Weighted cluster bounds for the extended Hubbard model on the honeycomb lattice with second-neighbour bonds at n = 1

Spin-½ electrons move on an infinite two-dimensional lattice with sites A and B in each cell. Each cell's bonds, with the far end's cell offset in brackets, are of two types:
  α (first neighbours): A–B, B–A(1,0), B–A(0,1), with t = 1, V = 1
  β (second neighbours): A–A(1,0), B–B(1,0), A–A(0,1), B–B(0,1), A–A(1,−1), B–B(1,−1), with t = −0.2, V = 0.2
Each site has nine bonds.

  H = Σ_bonds [−t T_ij + V q_i q_j] + Σ_sites (U/2) q_i²,

with T_ij = Σ_σ (c†_iσ c_jσ + h.c.) and q_i = n_i − 1. Here U = 1. There is n = 1 electron per site, and e is the ground-state energy per site. How well do clusters of 2 to 8 sites bound e from below?

Bounds are rounded outwards (lower ones down, upper ones up), and levels are rounded down unless marked “about”. Unless stated otherwise, gaps and percentages come from the printed numbers.

Single bonds. Sharing each site's terms equally among its bonds writes H as a sum of two-site operators h.
  α, 3 per cell: h = −T_12 + q_1 q_2 + (1/18)(q_1² + q_2²). Its covalent and even ionic singlets form [[0, −2], [−2, −8/9]]. With N = 0 to 4 electrons the lowest levels are 10/9, −17/18, −4/9 − (2/9)√85 ≥ −2.4933, −17/18 and 10/9.
  β, 6 per cell: h = 0.2 T_12 + 0.2 q_1 q_2 + (1/18)(q_1² + q_2²). Its covalent and even ionic singlets form [[0, 0.4], [0.4, −4/45]]. The levels are 14/45, −13/90, −2/45 − (2/45)√82 ≥ −0.4470, −13/90 and 14/45.
The minima add, so e ≥ [3 × (−2.4933) + 6 × (−0.447)]/2 ≥ −5.0810.

Upper bounds come from trial states. Uncorrelated sites, filled at random so as to minimize just the on-site terms, have energy 0. A Hartree–Fock state with no appreciable local spins and about equal densities on all sites gives e ≤ −1.5310. Separate strips holding 13/18 of the bonds, in matrix-product states of bond dimension 50, give e ≤ −1.3768. A gap is the distance from a lower bound to −1.5310, relative to the energy 1.5310 gained over the uncorrelated sites.

Anderson's clusters. Averaging a ground state over the lattice's symmetries keeps its energy and gives equivalent terms equal means. All sites are equivalent. So if a cluster operator h has the same total coefficient, for each type of term, as one cell of H − μ Σ q_i, then 2e = ⟨h⟩, which is at least the lowest level λ of h over all sectors of particle number and Sᶻ. Each bound has its own best μ, and a cluster's means refer to a mixture of the lowest states of h with the right density. The table gives the lower bound on e when each total is shared equally, and when the shares are optimized. Sites are named by position, so B10 is site B of cell (1,0).
row | sites | shape | bonds | largest sector | equal weights | optimized | gap | seconds
(a) | A00 B00 A01 | triangle | 2α 1β | 9 | −2.4695 | −2.3778 | 55% | <0.1
(b) | A00 B00 A01 A10 | complete graph | 3α 3β | 36 | −1.9067 | −1.8350 | 20% | 0.1
(c) | A01 B01 A10 B10 A11 | four triangles | 4α 4β | 100 | −2.2580 | −2.1097 | 38% | 0.2
(d) | A00 B00 A01 B01 A10 | five triangles | 4α 4β | 100 | −2.1603 | −1.7910 | 17% | 0.3
(e) | B00 A01 B01 A10 B10 A11 | eight triangles | 6α 6β | 400 | −2.1069 | −2.1069 | 38% | 0.1
(f) | A01 B01 A02 B10 A11 B11 | eight triangles | 5α 6β | 400 | −1.9495 | −1.7716 | 16% | 0.5
(g) | A00 B00 A01 B01 A10 B10 A11 | eleven triangles | 7α 8β | 1225 | −1.9727 | −1.7803 | 16% | 3
(h) | A01 B01 A02 B02 B10 A11 B11 | ten triangles | 6α 8β | 1225 | −2.0858 | −1.7645 | 15% | 6
(i) | A01 B01 A02 B02 B10 A11 B11 A12 | 14 triangles | 8α 10β | 4900 | −1.9707 | −1.7592 | 15% | 10
(j) | A01 B01 A02 A10 B10 A11 B11 A20 | 13 triangles | 7α 10β | 4900 | −1.9875 | −1.7231 | 13% | 11
With equal weights (c), (d), (e), (f), (g), (h), (i) and (j) each lose to some smaller cluster. Optimized, (b) with 4 sites beats every equal-weight row. At equal size, optimized (f) beats (e), (h) beats (g) and (j) beats (i) despite having fewer bonds.

Number the sites as listed, from 1. Row (a) has bonds α 12 23, β 13. Its optimized weights, at μ = −1.42, round to
  h = −3(T_12 + T_23)/2 + 1.2 T_13 + 0.02(q_1² + q_3²)/2 + 0.98 q_2² + 3(q_1 q_2 + q_2 q_3)/2 + 1.2 q_1 q_3 + 1.62(q_1 + q_3)/2 + 1.22 q_2.
With 0, 1, 2, … electrons the lowest levels are about 2.36, −1.73, −4.23, −4.757, −4.747, 0.95, 8.04. The proved minimum gives e ≥ −4.7568/2 = −2.3784. A separate certificate, not shown, has less rounded coefficients, and its own minimum over all particle numbers gives −2.3778.

Row (b) has bonds α 12 23 24, β 13 14 34. Its optimized weights, at μ = −1.42, round to
  h = −3(T_12 + T_23 + T_24)/3 + 1.2(T_13 + T_14 + T_34)/3 + 0.6(q_1² + q_3² + q_4²)/3 + 0.4 q_2² + 3(q_1 q_2 + q_2 q_3 + q_2 q_4)/3 + 1.2(q_1 q_3 + q_1 q_4 + q_3 q_4)/3 + 1.53(q_1 + q_3 + q_4)/3 + 1.31 q_2.
The levels are about 2.36, −0.90, −3.31, −3.638, −3.670, −3.42, −2.87, 2.16, 8.04. The proved minimum gives e ≥ −3.6699/2 ≥ −1.8350.

Row (d) has bonds α 12 23 25 34, β 13 15 24 35. Its optimized weights, at μ = −1.13, round to
  h = −2.05(T_12 + T_25)/2 − 0.91 T_23 − 0.04 T_34 + 0.78(T_13 + T_35)/2 + 0.37 T_15 + 0.05 T_24 + 0.16(q_1² + q_5²)/2 + 0.61 q_2² + 0.15 q_3² + 0.08 q_4² + 1.5(q_1 q_2 + q_2 q_5)/2 + 1.34 q_2 q_3 + 0.16 q_3 q_4 + 0.37(q_1 q_3 + q_3 q_5)/2 + 0.2 q_1 q_5 + 0.63 q_2 q_4 + 0.73(q_1 + q_5)/2 + 1.12 q_2 + 0.41 q_3.
The levels are about 2.94, −0.87, −3.584, −3.589, −3.585, −3.582, −3.586, −3.577, −3.569, 1.40, 7.46. The proved minimum gives e ≥ −3.5894/2 = −1.7947. A separate certificate with less rounded coefficients gives −1.7910.

Row (f) has bonds α 12 23 25 45 56, β 13 15 24 26 35 46. In its certificate, at μ = −1.26, h is the sum over rows of the coefficient times the average of the operators.
operators | equal share | mean at equal shares (uncertified) | optimized coefficient, rounded
T_ij on α bonds, total −3:
  T_12, T_23, T_45, T_56 | 4/5 | 1.30 | −2.04
  T_25 | 1/5 | 0.65 | −0.96
T_ij on β bonds, total 1.2:
  T_13, T_46 | 1/3 | −0.20 | 0.47
  T_15, T_24, T_26, T_35 | 2/3 | −0.10 | 0.73
q_i², total 1:
  q_1², q_3², q_4², q_6² | 2/3 | 0.37 | 0.09
  q_2², q_5² | 1/3 | 0.56 | 0.91
q_i q_j on α bonds, total 3:
  q_1 q_2, q_2 q_3, q_4 q_5, q_5 q_6 | 4/5 | −0.25 | 1.82
  q_2 q_5 | 1/5 | −0.05 | 1.18
q_i q_j on β bonds, total 1.2:
  q_1 q_3, q_4 q_6 | 1/3 | −0.10 | 0.29
  q_1 q_5, q_2 q_4, q_2 q_6, q_3 q_5 | 2/3 | −0.002 | 0.91
q_i, total 2.52:
  q_1, q_3, q_4, q_6 | 2/3 | −0.10 | 0.92
  q_2, q_5 | 1/3 | 0.20 | 1.6
The levels are about 2.68, −0.56, −2.80, −3.28, −3.535, −3.525, −3.543, −3.549, −3.550, −2.64, −1.38, 2.70, 7.72. The proved minimum gives e ≥ −3.5499/2 ≥ −1.7750. A separate certificate with less rounded coefficients gives −1.7716. Equal weights let ⟨T_12⟩ exceed ⟨T_25⟩ by 0.65, and the optimum brings both to about 1.13.

Reweighting (f) gains 0.1779, or 43% of its gap at equal weights. By the unrounded bounds of separate runs, reweighting only q_i q_j gives 50% of that gain, only T_ij gives 39%, only q_i gives 21% and only q_i² gives 17%. Reweighting all but q_i q_j gives 95%, all but T_ij gives 84%, all but q_i gives 76% and all but q_i² gives 84%.

The gap 0.2406 of (f) splits among the terms of H by the difference of their uncertified means:
term | coefficient per site | mean in the bound | in the best trial state | part of the gap
T_ij on α bonds | −1.5 | 1.1319 | 1.0497 | 0.1233
T_ij on β bonds | 0.6 | −0.0100 | 0.0000 | 0.0060
q_i² | 0.5 | 0.5232 | 0.5000 | −0.0116
q_i q_j on α bonds | 1.5 | −0.2197 | −0.1377 | 0.1230
q_i q_j on β bonds | 0.6 | 0.0004 | 0.0000 | −0.0002
These approximate parts add up to 0.2405.

Result: −1.7231 ≤ e ≤ −1.5310, a gap of 13%. The lower bound comes from row (j), by a separate certificate that is not shown.